24 strictly correlated electrons in a harmonic dot

In the continuous plane, 24 electrons have the angle-averaged density ρ of oscillator orbitals of unit length, with four internal states. By radial nodes and angular momentum, the occupations are 4 in (0, 0), 8 in (0, 1), 8 in (0, 2) and 4 in (1, 0). Pairs at distance d repel with w = 1/d. V is the least mean repulsion of any plan, a joint distribution of the 24 positions with density ρ.

Bounds on V are rounded outwards (lower ones down, upper ones up), and percentages come from the printed numbers unless stated otherwise.

A first bound uses only ∫r²ρ = 4·1 + 8·2 + 8·3 + 4·3 = 56. As Σ_{i<j} d² = 24Σ|r_i|² − |Σr_i|², the mean d² of the 276 pairs is at most (2/23)·56 ≈ 4.87, and since w is falling and convex in d², V is at least 276 times w at that d²: V ≥ 125.

Upper bounds. The mean number N(r) within r is 1, 2, … at r = 0.364, 0.529, 0.662, 0.777, 0.879, 0.971, 1.05, 1.13, 1.21, 1.28, 1.34, 1.41, 1.47, 1.54, 1.61, 1.67, 1.74, 1.82, 1.90, 2.00, 2.10, 2.24, 2.45. Cut ρ into 2400 thin annuli of equal weight, deal them into 100 equally likely configurations, optimize each one's angles and rotate it at random. Placing electrons at N(r) = t, 1 + t, 2 + t, … for 0 < t < 1 gives V ≤ 172.301, the zigzag t, 2 − t, 2 + t, 4 − t, 4 + t, … gives 172.185, and annealing the deal gives 172.008 (16 s).

Lower bounds. Suppose w ≥ g = u(r) + u(r′) + Σ_{l≤L} K_l(r, r′) cos lθ at all radii and mutual angles θ, where each kernel K_l is positive semidefinite. Summed over all pairs and self-pairs, its term is a sum of squared multipole moments, which average at least those of ρ (zero for l > 0). So V ≥ 23∫ρu + ½∬ρρK₀ − ½Σ∫ρK_l(r, r). A semidefinite program finds g in 22 radial splines, and interval arithmetic checks it everywhere, lowering it slightly where needed. Gaps to the best plan are relative to its repulsion:
L | unknowns | V ≥ | gap | time | g at r = r′ = 1.4
0 | 253 | 109.943 | 36% | 5 s | 0.357
1 | 506 | 143.366 | 17% | 9 s | 0.505 + 0.235 cos θ
2 | 759 | 157.496 | 8.4% | 10 s | 0.593 + 0.366 cos θ + 0.129 cos 2θ
3 | 1012 | 164.430 | 4.4% | 9 s | 0.654 + 0.455 cos θ + 0.202 cos 2θ + 0.077 cos 3θ
4 | 1265 | 168.052 | 2.3% | 10 s | 0.699 + 0.526 cos θ + 0.265 cos 2θ + 0.128 cos 3θ + 0.047 cos 4θ
6 | 1771 | 171.012 | 0.58% | 18 s | 0.760 + 0.627 cos θ + 0.349 cos 2θ + 0.199 cos 3θ + 0.109 cos 4θ + 0.054 cos 5θ + 0.020 cos 6θ
8 | 2277 | 171.746 | 0.15% | 27 s | 0.791 + 0.680 cos θ + 0.395 cos 2θ + 0.239 cos 3θ + 0.143 cos 4θ + 0.081 cos 5θ + 0.042 cos 6θ + 0.020 cos 7θ + 0.006 cos 8θ
12 | 3289 | 171.865 | 0.083% | 53 s | 0.802 + 0.700 cos θ + 0.412 cos 2θ + 0.255 cos 3θ + 0.157 cos 4θ + 0.093 cos 5θ + 0.052 cos 6θ + 0.027 cos 7θ + 0.012 cos 8θ + 0.004 cos 9θ + 0.001 cos 10θ
Terms of g under 0.0005 in size are left out.

So 171.865 ≤ V ≤ 172.008. What follows is uncertified. In the best plan, multipole fluctuations account for 3% of the unrounded gap (l = 0), 4% (l = 1), 4% (l = 2), 4% (l = 3), 3% (l = 4) and 3% (l = 6). The rest is any other l, w − g on the plan's pairs, and discretization.

The bound's derivative approximates the Kantorovich potential v = δV/δρ; a trap −v would balance the repulsion. The last three columns are averages over the best plan, for an electron at r and for the count within r:
r | N(r) | ρ | v − v(2.9) | r² × outward force | distance to nearest neighbour | count's variance
0.16 | 0.20 | 2.5 | 11.7 | 0.03 | 0.67 | 0.2
0.28 | 0.60 | 2.4 | 11.5 | 0.13 | 0.69 | 0.2
0.68 | 3.15 | 1.9 | 10.6 | 1.45 | 0.69 | 0.2
0.94 | 5.66 | 1.9 | 9.66 | 3.49 | 0.75 | 0.7
1.1 | 7.58 | 1.9 | 8.98 | 5.52 | 0.74 | 0.3
1.3 | 10.37 | 1.8 | 8.00 | 9.13 | 0.76 | 0.4
1.5 | 13.41 | 1.6 | 6.86 | 13.58 | 0.76 | 0.8
1.7 | 16.38 | 1.3 | 5.62 | 18.03 | 0.79 | 0.5
1.8 | 17.74 | 1.1 | 5.00 | 19.95 | 0.81 | 0.7
2.1 | 20.96 | 0.63 | 3.27 | 23.49 | 0.93 | 1.2
2.6 | 23.42 | 0.14 | 1.01 | 25.40 | 1.2 | 0.2
2.9 | 23.84 | 0.041 | 0 | 25.30 | 1.5 | 0.1

How closely the rounded series for g follow w at r = r′ = 1.4 (rounded and not yet lowered, they can slightly exceed it):
θ | w | L = 1 | L = 2 | L = 4 | L = 12
15° | 2.736 | 0.732 | 1.058 | 1.551 | 2.101
30° | 1.380 | 0.709 | 0.974 | 1.264 | 1.374
45° | 0.933 | 0.671 | 0.852 | 0.933 | 0.928
60° | 0.714 | 0.623 | 0.712 | 0.678 | 0.714
75° | 0.587 | 0.566 | 0.576 | 0.539 | 0.586
90° | 0.505 | 0.505 | 0.464 | 0.481 | 0.506
105° | 0.450 | 0.444 | 0.387 | 0.447 | 0.451
120° | 0.412 | 0.388 | 0.346 | 0.408 | 0.412
150° | 0.370 | 0.301 | 0.341 | 0.352 | 0.370
180° | 0.357 | 0.270 | 0.356 | 0.357 | 0.357

Each program's dual is a relaxed pair distribution. In any plan 24 + 2⟨Σ_{i<j} cos lθ⟩ is a mean square, but these distributions need to keep it nonnegative only for l ≤ L:
l | L = 1 | L = 2 | L = 4 | L = 12 | plan
1 | 0.1 | 0.2 | 0.1 | 0.3 | 0.2
2 | −519 | 0.3 | 0.6 | 0.5 | 0.5
3 | 91 | −505 | 2.4 | 0.8 | 0.9
4 | 549 | 107 | 0.9 | 7 | 5
5 | −83 | 68 | −439 | 3 | 5
6 | −473 | 510 | 135 | 1.9 | 1.6